Three charges, L = 1 with even parity: a lower bound from the local energy, built term by term

Particles 1, 2 and 3 move with masses 1, 4 and 0.5 and charges −1, −1 and 2, and their centre of mass is at rest. The distances of 1 and 2 from 3 are a and b, and from each other u. Throughout, ∇² stands for Σ∇ᵢ²/mᵢ and ∇f·∇g for Σ∇ᵢf·∇ᵢg/mᵢ, summed over the moving particles. E is the lowest level with orbital angular momentum 1 and even parity. In units with ħ = 1, in which the Coulomb energy of unit charges at unit distance is 1,
  H = −∇²/2 + V, with V = −2/a − 2/b + 1/u.
A large variational calculation gives E ≈ −0.300491 (computed), and the continuum for this symmetry starts at −2/9 (the symmetry rules out s orbitals). The task is to prove a lower bound without a basis set.

The configurations are |a − b| ≤ u ≤ a + b. The cosines of the triangle's angles at 1, 2 and 3 are c₁ = (a² + u² − b²)/(2au), c₂ = (b² + u² − a²)/(2bu) and c = (a² + b² − u²)/(2ab). The Cartesian coordinates x₁, y₁, x₂, y₂ are measured from 3. The lowest state with angular momentum 0 about the z axis is unique and has no nodes beyond those that its symmetry forces, so it is χ times a function of a, b and u, where χ = x₁y₂ − y₁x₂. As ∇²χ = 0, ∇²(χf) = χΔf, where Δf = ∇²f + 2∇χ·∇f/χ. Then
  |∇a|² = 3, |∇b|² = 9/4, |∇u|² = 5/4, ∇a·∇b = 2c, ∇a·∇u = c₁, ∇b·∇u = c₂/4, Δa = 12/a, Δb = 9/b, Δu = 5/u.

The local energy of φ = χ exp(−S) is
  W = Hφ/φ = V + ΔS/2 − |∇S|²/2.
For any state ψ of this form, integration by parts gives ⟨ψ|H − W|ψ⟩ = ∫|∇ψ − ψ∇φ/φ|²/2 ≥ 0, so E ≥ inf W (Barta's inequality). Here S must be finite inside the region. It may have cusps, but no kink across a surface, which would add a delta function to W. W is concave in the coefficients of S, so optimizing them is a convex problem with one constraint for each configuration, and only a few constraints are active. Adding a multiple of f to S changes W at the rate Δf/2 − ∇S·∇f. It can raise the best bound by at most its coefficient times the sum of these rates, weighted by the active constraints' Lagrange multipliers. Limits are for ε → 0⁺. Where W diverges, the constraint is that its leading coefficient is not negative, and the rates are those of that coefficient. The rates use the printed coefficients. Multipliers and optimized values are only computed. The multipliers add up to 1, apart from those where W diverges, and negligible ones are left out. “Proved” means that W ≥ the bound, with its denominators cleared, was verified rigorously for all configurations by Bernstein subdivision. Proved bounds are rounded down, and the gaps and their percentages come from the bounds and E as printed.

Start with S = αa + βb + γu, for which
  W = 2(3α − 1)/a + (9β − 4)/(2b) + (5γ + 2)/(2u) − 3α²/2 − 9β²/8 − 5γ²/8 − 2αβc − αγc₁ − βγc₂/4.
With γ = 0, β = 0.45 and α = 0.334, E ≥ −0.7 is proved, which leaves a gap of 0.40 to the computed E.
At the optimum, the active constraints are:
  (1) a = 1/ε + 10, b = 10, u = 1/ε (particle 1 far away, in line on the same side of 3): W → −3α²/2 − 2αβ − αγ − 9β²/8 + βγ/4 − 5γ²/8 + 9β/20 − 1/5, multiplier 0.5
  (2) a = 10, b = 1/ε + 10, u = 1/ε (particle 2 far away, in line on the same side of 3): W → −3α²/2 − 2αβ + αγ − 9β²/8 − βγ/4 − 5γ²/8 + 3α/5 − 1/5, multiplier 0.5
  (3) a = 10 + ε, b = ε, u = 10 (particle 2 at 3, in line on the same side of 3): εW → 9β/2 − 2, multiplier 0.32
  (4) a = ε, b = 10 + ε, u = 10 (particle 1 at 3, in line on the same side of 3): εW → 6α − 2, multiplier 0.26
Constraint (1) lies on a = 1/ε + ℓ, b = ℓ, u = 1/ε for some ℓ, where
  W → (9β − 4)/(2ℓ) − 3(α + 2β/3 + γ/3)²/2 − 11(β − γ)²/24.

Each new term comes from a scan of simple ones, with constants sized from the variational wave function. Every candidate in turn is added, with all the coefficients roughly optimized, and one is picked by how much of the gap it closes, with a penalty for a long Δf. The other candidates shown are sampled afterwards, favouring those that gain, but leaving out any that beat it or nearly tie. Pairs of the candidates shown are tried too, though some may be skipped. A pair is kept only if it looks clearly better than those tried that include the term picked and have no tiny coefficient. The search also tries dropping a term that it added earlier, or changing any constant in it. These tries are reported only when they are adopted.

Round 1. About 190 candidates are tried for a term δf, including these:
  f = ln(20 + b), Δf = 9/(b(20 + b)) − 9/(4(20 + b)²).
  f = ab/(5 + a + b)², Δf = 9a/(b(5 + a + b)²) + 12b/(a(5 + a + b)²) + 4c/(5 + a + b)² − a(27 + 8c)/(5 + a + b)³ − 4b(9 + 2c)/(5 + a + b)³ + 3ab(21 + 16c)/(2(5 + a + b)⁴).
  f = a²/(50 + a + b + u), Δf = 30/(50 + a + b + u) − 9a²/(b(50 + a + b + u)²) − 5a²/(u(50 + a + b + u)²) − 4a(6 + 2c + c₁)/(50 + a + b + u)² + a²(13 + 8c + 4c₁ + c₂)/(50 + a + b + u)³.
  f = a²/(b + u), Δf = 30/(b + u) − 9a²/(b(b + u)²) − 5a²/(u(b + u)²) − 4a(2c + c₁)/(b + u)² + a²(7 + c₂)/(b + u)³.
  f = b²/(50 + a + u), Δf = 45/(2(50 + a + u)) − 12b²/(a(50 + a + u)²) − 5b²/(u(50 + a + u)²) − b(8c + c₂)/(50 + a + u)² + b²(17 + 8c₁)/(2(50 + a + u)³).
  f = ln(500 + a² + b²), Δf = 105/(2(500 + a² + b²)) − 12a²/(500 + a² + b²)² − 9b²/(500 + a² + b²)² − 16abc/(500 + a² + b²)².
  f = au/(a + b + u), Δf = (a³ + 19a²b − 3a²u + 4ab² − 16abu − 24au² − 4b³ + 4b²u + 40bu² + 8u³)/(4abu(a + b + u)).
The rates are left out, because not all their weighted sums are reliable.
With all the coefficients optimized again:
  f | best δ | bound
  ln(20 + b) | 1.2 | −0.67
  ab/(5 + a + b)² | no gain (meaning under about 1% of what is left to gain)
  a²/(50 + a + b + u) | −0.20 | −0.67
  a²/(b + u) | −0.082 | −0.57
  b²/(50 + a + u) | −0.10 | −0.67
  ln(500 + a² + b²) | no gain
  au/(a + b + u) | no gain
Keep a²/(b + u), so that S = αa + βb + γu + δa²/(b + u).
With δ = −0.08, γ = 0.3, β = 0.382 and α = 0.34, E ≥ −0.59 is proved, which leaves a gap of 0.29.
At the optimum, the active constraints are:
  (1) a = 1/ε, b = 1/ε² + 1/ε, u = 1/ε² (both far away, in line on the same side of 3): W → −3α²/2 − 2αβ + αγ − 9β²/8 − βγ/4 − 5γ²/8, multiplier 1
  (2) a = ε, b = 10 + ε, u = 10 (particle 1 at 3, in line on the same side of 3): εW → 6α − 2, multiplier 0.18
  (3) a = ε, b = 0.195ε, u = 1.195ε (both at 3, in line on opposite sides of 3): the coefficient of 1/ε in W, multiplier 0.069

Round 2. About 190 candidates are tried for a term ηf, including these:
  f = b(u − a)/(5 + a + u).
  f = au/(5 + a + u)², Δf = 5a/(u(5 + a + u)²) + 12u/(a(5 + a + u)²) + 2c₁/(5 + a + u)² − a(15 + 4c₁)/(5 + a + u)³ − 4u(9 + c₁)/(5 + a + u)³ + 3au(17 + 8c₁)/(2(5 + a + u)⁴).
  f = 1/(20 + a + b), Δf = −12/(a(20 + a + b)²) − 9/(b(20 + a + b)²) + (21 + 16c)/(2(20 + a + b)³).
  f = ln(20 + b).
  f = au/(a + u), Δf = (10a⁴ + 9a³u − 4ab²u + 16au³ + 24u⁴)/(2au(a + u)³).
  f = a²/(50 + b + u), Δf = 30/(50 + b + u) − 9a²/(b(50 + b + u)²) − 5a²/(u(50 + b + u)²) − 4a(2c + c₁)/(50 + b + u)² + a²(7 + c₂)/(50 + b + u)³.
One more from the sample is left out, because its weighted sum of rates is unreliable.
With all the coefficients optimized again:
  f | rates at (1), (2), (3) | weighted sum | best η | bound
  b(u − a)/(5 + a + u) | 1.35, −6.67, 0 | 0.15 | no gain
  au/(5 + a + u)² | 0, 0.27, 0 | 0.049 | no gain
  1/(20 + a + b) | 0, −0.0067, −0.073 | −0.0062 | −67 | −0.391
  ln(20 + b) | 0, 0, 1.2 | 0.083 | 8.6 | −0.353
  au/(a + u) | −1.5, 6, 1.9 | −0.29 | −0.063 | −0.559
  a²/(50 + b + u) | 0, 0, 0 | 0 | no gain
Keep ln(20 + b), so that S = αa + βb + γu + δa²/(b + u) + η ln(20 + b).
With η = 9, δ = −0.16, γ = 0.1, β = −0.03 and α = 0.39, E ≥ −0.354 is proved, which leaves a gap of 0.054.
At the optimum, the active constraints are:
  (1) a = 9.6, b = 4, u = 9.2 (72° apart as seen from 3): multiplier 0.83
  (2) a = 2.5, b = 9.5, u = 7 (in line on the same side of 3): multiplier 0.17
  (3) a = ε, b = 0.54ε, u = 1.54ε (both at 3, in line on opposite sides of 3): the coefficient of 1/ε in W, multiplier 0.011

Round 3. About 190 candidates are tried for a term ζf, including these:
  f = ln(10 + a − b + u), Δf = 12/(a(10 + a − b + u)) − 9/(b(10 + a − b + u)) + 5/(u(10 + a − b + u)) − (13 − 8c + 4c₁ − c₂)/(2(10 + a − b + u)²).
  f = ab/(20 + a + b), Δf = 9a/(b(20 + a + b)) + 12b/(a(20 + a + b)) + 4c/(20 + a + b) − a(27 + 8c)/(2(20 + a + b)²) − 2b(9 + 2c)/(20 + a + b)² + ab(21 + 16c)/(2(20 + a + b)³).
  f = a²/(5 + b + u), Δf = 30/(5 + b + u) − 9a²/(b(5 + b + u)²) − 5a²/(u(5 + b + u)²) − 4a(2c + c₁)/(5 + b + u)² + a²(7 + c₂)/(5 + b + u)³.
  f = u²/(10 + a + b + u), Δf = 25/(2(10 + a + b + u)) − 12u²/(a(10 + a + b + u)²) − 9u²/(b(10 + a + b + u)²) − u(10 + 4c₁ + c₂)/(10 + a + b + u)² + u²(13 + 8c + 4c₁ + c₂)/(10 + a + b + u)³.
  f = a²/(20 + b + u), Δf = 30/(20 + b + u) − 9a²/(b(20 + b + u)²) − 5a²/(u(20 + b + u)²) − 4a(2c + c₁)/(20 + b + u)² + a²(7 + c₂)/(20 + b + u)³.
  f = a/(5 + b + u), Δf = 12/(a(5 + b + u)) − 2(2c + c₁)/(5 + b + u)² − 9a/(b(5 + b + u)²) − 5a/(u(5 + b + u)²) + a(7 + c₂)/(5 + b + u)³.
With all the coefficients optimized again:
  f | rates at (1), (2), (3) | weighted sum | best ζ | bound
  ln(10 + a − b + u) | −0.024, 0.23, −0.071 | 0.018 | 1.1 | −0.342
  ab/(20 + a + b) | −0.022, 0.22, 0 | 0.019 | no gain
  a²/(5 + b + u) | −0.15, 0.35, 0 | −0.065 | −0.031 | −0.352
  u²/(10 + a + b + u) | −0.014, 0.26, 0 | 0.033 | 0.33 | −0.345
  a²/(20 + b + u) | −0.083, 0.21, 0 | −0.033 | −0.034 | −0.352
  a/(5 + b + u) | −0.013, 0.044, 1.2 | 0.0099 | 0.10 | −0.352
Keep ln(10 + a − b + u), so that S = αa + βb + γu + δa²/(b + u) + η ln(20 + b) + ζ ln(10 + a − b + u).
With ζ = 1, η = 8, δ = −0.1, γ = 0.06, β = 0.1 and α = 0.256, E ≥ −0.344 is proved, which leaves a gap of 0.044.
At the optimum, the active constraints are:
  (1) a = 9, b = 4.3, u = 8.3 (67° apart as seen from 3): multiplier 0.8
  (2) a = 2.9, b = 8.5, u = 7.6 (62° apart as seen from 3): multiplier 0.2
  (3) a = ε, b = 0.3ε, u = 1.3ε (both at 3, in line on opposite sides of 3): εW → 6α + 15β + 25γ/13 + 7525δ/1664 − 46ζ/65 + 3η/4 − 308/39, multiplier 0.0093

Round 4. About 180 candidates are tried for a term κf, including these:
  f = (b − u)²/(30 + a)², Δf = 18(b − u)/(b(30 + a)²) − 10(b − u)/(u(30 + a)²) + (7 − c₂)/(30 + a)² − 24(b − u)²/(a(30 + a)³) + 8(b − u)(c₁ − 2c)/(30 + a)³ + 18(b − u)²/(30 + a)⁴.
  f = bu/(10 + a + b + u).
  f = (b − u)²/(5 + b + u), Δf = 18(b − u)/(b(5 + b + u)) − 10(b − u)/(u(5 + b + u)) + (7 − c₂)/(5 + b + u) − 9(b − u)²/(b(5 + b + u)²) − 5(b − u)²/(u(5 + b + u)²) − 4(b − u)/(5 + b + u)² + (7 + c₂)(b − u)²/(5 + b + u)³.
  f = b(u − a)/(20 + a + u).
With all the coefficients optimized again:
  f | rates at (1), (2), (3) | weighted sum | best κ | bound
  (b − u)²/(30 + a)² | 0.0026, 0.0017, 0 | 0.0024 | 6.6 | −0.331
  bu/(10 + a + b + u) | −0.031, −0.14, 0 | −0.053 | −0.59 | −0.328
  (b − u)²/(5 + b + u) | 0.25, 0.091, 0 | 0.22 | 0.065 | −0.332
  b(u − a)/(20 + a + u) | 0.014, −0.34, 0 | −0.057 | −0.079 | −0.338
Keep bu/(10 + a + b + u), so that S = αa + βb + γu + δa²/(b + u) + η ln(20 + b) + ζ ln(10 + a − b + u) + κbu/(10 + a + b + u).
With κ = −0.6, ζ = 2.6, η = 8, δ = −0.03, γ = 0.07, β = 0.32 and α = 0.077, E ≥ −0.33 is proved, which leaves a gap of 0.030.
At the optimum, the active constraints are:
  (1) a = 4.8, b = 7.7, u = 7.5 (69° apart as seen from 3): multiplier 0.578
  (2) a = 8.3, b = 3.09, u = 7.69 (68° apart as seen from 3): multiplier 0.42
  (3) a = 1/ε + 0.2, b = 0.2, u = 1/ε (particle 1 far away, in line on the same side of 3): multiplier 0.002

Round 5. About 180 candidates are tried for a term νf, including these:
  f = au/(10 + a + b + u).
  f = ln(50 + a + b), Δf = 12/(a(50 + a + b)) + 9/(b(50 + a + b)) − (21 + 16c)/(4(50 + a + b)²).
  f = ln(30 + u²), Δf = 25/(2(30 + u²)) − 5u²/(30 + u²)².
  f = u²/(a + b), Δf = 25/(2(a + b)) − 12u²/(a(a + b)²) − 9u²/(b(a + b)²) − u(4c₁ + c₂)/(a + b)² + u²(21 + 16c)/(2(a + b)³).
  f = ln(300 + u²), Δf = 25/(2(300 + u²)) − 5u²/(300 + u²)².
  f = ln(10 + a), Δf = 12/(a(10 + a)) − 3/(10 + a)².
With all the coefficients optimized again:
  f | rates at (1), (2), (3) | weighted sum | best ν | bound
  au/(10 + a + b + u) | 0.030, −0.081, −5.6 | −0.028 | −0.26 | −0.3236
  ln(50 + a + b) | −0.0041, 0.0014, 0 | −0.0018 | −2.7 | −0.3265
  ln(30 + u²) | −0.00040, −0.0075, 0 | −0.0034 | −1.2 | −0.3245
  u²/(a + b) | 0.35, 0.18, −21 | 0.24 | 0.011 | −0.3268
  ln(300 + u²) | 0.0034, 0.0016, 0 | 0.0026 | 6.3 | −0.3161
  ln(10 + a) | 0.0040, −0.017, 0 | −0.0048 | −0.47 | −0.3268
Keep ln(300 + u²), so that S = αa + βb + γu + δa²/(b + u) + η ln(20 + b) + ζ ln(10 + a − b + u) + κbu/(10 + a + b + u) + ν ln(300 + u²).
With ν = 6, κ = −0.55, ζ = 2.8, η = 7.6, δ = −0.03, γ = −0.21, β = 0.33 and α = 0.061, E ≥ −0.3167 is proved, which leaves a gap of 0.016.
At the optimum, the active constraints are:
  (1) a = 13.22, b = 3.74, u = 12.12 (65° apart as seen from 3): multiplier 0.447
  (2) a = 4.37, b = 6.65, u = 6.94 (75° apart as seen from 3): multiplier 0.41
  (3) a = 4.4, b = 3.1, u = 5.1 (84° apart as seen from 3): multiplier 0.11
  (4) a = 1/ε² + 1/ε, b = 1/ε², u = 1/ε (both far away, in line on the same side of 3): multiplier 0.03
  (5) a = 1/ε, b = 1/ε² + 1/ε, u = 1/ε² (both far away, in line on the same side of 3): W → −3α²/2 − 2αβ + αγ + ακ/2 − 9β²/8 − βγ/4 − βκ/8 − 5γ²/8 − 5γκ/8 − 5κ²/32, multiplier 0.003

Round 6. About 170 candidates are tried for a term τf, including these:
  f = (b − u)²/(50 + b + u), Δf = 18(b − u)/(b(50 + b + u)) − 10(b − u)/(u(50 + b + u)) + (7 − c₂)/(50 + b + u) − 9(b − u)²/(b(50 + b + u)²) − 5(b − u)²/(u(50 + b + u)²) − 4(b − u)/(50 + b + u)² + (7 + c₂)(b − u)²/(50 + b + u)³.
  f = bu/(20 + b + u)², Δf = 5b/(u(20 + b + u)²) + 9u/(b(20 + b + u)²) + c₂/(2(20 + b + u)²) − b(15 + c₂)/(20 + b + u)³ − u(27 + c₂)/(20 + b + u)³ + 3bu(7 + c₂)/(20 + b + u)⁴.
  f = (b − u)²/(10 + a)², Δf = 18(b − u)/(b(10 + a)²) − 10(b − u)/(u(10 + a)²) + (7 − c₂)/(10 + a)² − 24(b − u)²/(a(10 + a)³) + 8(b − u)(c₁ − 2c)/(10 + a)³ + 18(b − u)²/(10 + a)⁴.
  f = (b − u)/(3 + a), Δf = 9/(b(3 + a)) − 5/(u(3 + a)) − 12(b − u)/(a(3 + a)²) + 2(c₁ − 2c)/(3 + a)² + 6(b − u)/(3 + a)³.
  f = u²/(30 + u), Δf = 25/(2(30 + u)) − 10u/(30 + u)² + 5u²/(2(30 + u)³).
  f = bu/(b + u), Δf = −(a²bu − 10b⁴ − 6b³u − 10bu³ − 18u⁴)/(2bu(b + u)³).
With all the coefficients optimized again:
  f | rates at (1), (2), (3), (4), (5) | weighted sum | best τ | bound
  (b − u)²/(50 + b + u) | −0.011, 0.051, 0.031, −2.9, 0 | −0.068 | −0.019 | −0.3154
  bu/(20 + b + u)² | −0.00011, −0.0015, 0.0019, 0, 0 | −0.00046 | −6.4 | −0.3144
  (b − u)²/(10 + a)² | 0.0049, 0.016, 0.0063, 0, 0 | 0.0094 | 0.58 | −0.3115
  (b − u)/(3 + a) | −0.0025, −0.037, 0.066, 0, 0 | −0.0090 | −0.083 | −0.3156
  u²/(30 + u) | −0.046, 0.036, 0.065, 0.66, 0.58 | 0.023 | 0.20 | −0.3128
  bu/(b + u) | −0.00800, −0.104, 0.0992, 0.658, −0.0396 | −0.016 | −0.025 | −0.3158
Keep (b − u)²/(10 + a)², so that S = αa + βb + γu + δa²/(b + u) + η ln(20 + b) + ζ ln(10 + a − b + u) + κbu/(10 + a + b + u) + ν ln(300 + u²) + τ(b − u)²/(10 + a)².
With τ = 0.6, ν = 7, κ = −0.47, ζ = 3, η = 9, δ = −0.03, γ = −0.295, β = 0.281 and α = 0.057, E ≥ −0.3118 is proved, which leaves a gap of 0.011.

In all, S = 0.057a + 0.281b − 0.295u − 0.03a²/(b + u) + 9 ln(20 + b) + 3 ln(10 + a − b + u) − 0.47bu/(10 + a + b + u) + 7 ln(300 + u²) + 0.6(b − u)²/(10 + a)²
gives E ≥ −0.3118. The gap is 2.8% of the first one, and 14% of the binding energy. Optimized, all the terms give −0.3115, and leaving out one that was added earlier would give:
  without a²/(b + u): −0.321
  without ln(20 + b): −0.53
  without ln(10 + a − b + u): −0.346
  without bu/(10 + a + b + u): −0.323
  without ln(300 + u²): −0.325